The order of 2 forms of C₆H₇B, by two-sided energy bounds

A. Borepin, C₆H₇B, is the planar ring BH–CH–CH–CH–CH–CH–CH, numbered 1 to 7 in that order. The ring atoms lie on a circle in the yz plane, with z pointing from its centre to B1 and numbers increasing from +z towards +y, and outside bonds are radial. Its bonds, and their symmetric copies, are B1–C2 = 1.53, C2–C3 = 1.38, C3–C4 = 1.42, C4–C5 = 1.38, B–H = 1.19 and C–H = 1.09 Å. Its state is the lowest ¹A₁ in C₂v, from π₁² π₂² π₃².
B. Phenylborane, C₆H₇B, is the planar ring C(BH₂)–CH–CH–CH–CH–CH, numbered 1 to 6 in that order, with B7 on C1. The ring atoms lie on a circle in the yz plane, with z pointing from its centre to C1 and numbers increasing from +z towards +y, and outside bonds are radial (120° angles within substituents). Its bonds, and their symmetric copies, are C1–C2 = 1.41, C2–C3 = 1.40, C3–C4 = 1.40, C1–B7 = 1.54, B–H = 1.19 and C–H = 1.09 Å. Its state is the lowest ¹A₁ in C₂v, from π₁² π₂² π₃².

At each geometry Ĥ is the Coulomb Hamiltonian of 6 π electrons (42 more are frozen) in 7 orbitals: the highest occupied π orbitals of restricted Hartree–Fock in cc-pVDZ, and the virtual combinations that complete the STO-3G π space by largest overlap. Its rounded integrals define a finite-basis problem, not the continuum one. Bound the energy differences, in mEh, from k Lanczos steps on each Hartree–Fock (HF) determinant. Bounds are rounded outwards. Widths are taken from the printed bounds; other table entries, intermediate steps and diagnostics use unrounded values.

As exceptions, Ritz differences, bounds on differences and percentages based on them come from bounds that are already rounded. The percentage after “at least” is rounded down.

Count each spectrum from its own HF energy (−255.954 Eh for A), so that the first Lanczos element is a₁ = 0. Later diagonal elements are a_k, and off-diagonal ones b_k. β is the second level rounded down, proved by an untimed Cholesky factorization of the whole matrix with its lowest state lifted. Percentages are the largest uncertified weights of excitations.
form | HF energy | states | second level | β | largest part of b₁² | b₁ | a₂ | b₂
A | 0 | 254 | 46% π₃ → π₅ | 154 | 13% π₂ π₃ → π₄ π₅ | 232.78 | 798.27 | 372.50
B | −25.36849 | 260 | 82% π₂ → π₄ | 248 | 13% π₃² → π₅² | 223.89 | 852.72 | 385.44

The lowest Ritz value U is an upper bound, and Temple's U − σ²/(β − U) a lower one. Lehmann's, the best from the same moments, is the lowest level after adding the diagonal element that makes β an eigenvalue. Take k = 2. For B, U = 852.72/2 − √(852.72²/4 + 223.89²) ≈ −55.21, with the residual σ = 385.44×55.21/√(223.89² + 55.21²) = 92.28, so Temple gives −55.21 − 92.28²/303.21 ≈ −83.3. Lehmann's extra element is 248 + 385.44²/(852.72 − 248 + 223.89²/248) = 432.1, which gives −78.4. For A, U = 798.27/2 − √(798.27²/4 + 232.78²) ≈ −62.92, with the residual σ = 372.50×62.92/√(232.78² + 62.92²) = 97.20, so Temple gives −62.92 − 97.20²/216.92 ≈ −106.5. Lehmann's extra element is 154 + 372.50²/(798.27 − 154 + 232.78²/154) = 293.3, which gives −99.6.

To enclose the difference between A and B (uncertified, 17.44), start from that of the HF energies, add a bound on the first one's correlation energy, and subtract the opposite bound on the second's. The correlation energies shown use Lehmann's bound:
k | ms | correlation, B | correlation, A | Ritz difference (no bound) | Temple | Lehmann | width/difference
1 | 0.5 | [−202.2, 0] | [−351.9, 0] | 25.4 | [−326.6, 227.6] | [−326.6, 227.6] | 32
2 | 0.8 | [−78.4, −55.2] | [−99.6, −62.9] | 17.7 | [−26.0, 45.8] | [−19.1, 40.9] | 3.4
3 | 1 | [−68.1, −62.7] | [−77.6, −70.6] | 17.47 | [8.2, 25.7] | [10.4, 22.9] | 0.72
4 | 1 | [−65.7, −64.4] | [−74.1, −72.1] | 17.67 | [14.5, 19.5] | [15.6, 19.0] | 0.19
6 | 2 | [−64.945, −64.892] | [−72.96, −72.77] | 17.49 | [17.170, 17.573] | [17.300, 17.544] | 0.014
8 | 2 | [−64.922, −64.916] | [−72.858, −72.838] | 17.45 | [17.410, 17.459] | [17.426, 17.453] | 0.0015

Against the uncertified −64.92 and −72.85, the printed upper bounds at k = 4 are off by 0.52 and 0.75, which cancel to 0.23 in their difference. In the enclosure they add, along with Lehmann's 0.78 and 1.25, to 3.3 before its own rounding. The first row to prove that A lies above B is k = 3. Correlation within this space lowers the difference by at least 31%.

form | largest weights (uncertified) | correlation, k = 8 | above B | kJ/mol | CCSD(T), kJ/mol
A | 90% RHF and 1.9% π₃² → π₄² | [−72.858, −72.838] | [17.426, 17.453] | [45.75, 45.83] | 47.8
B | 91% RHF and 1.6% π₃² → π₅² | [−64.922, −64.916] | 0 | 0 | 0

The last column, uncertified, correlates the valence electrons in all of cc-pVDZ. It puts A 4.4% above the middle of its interval.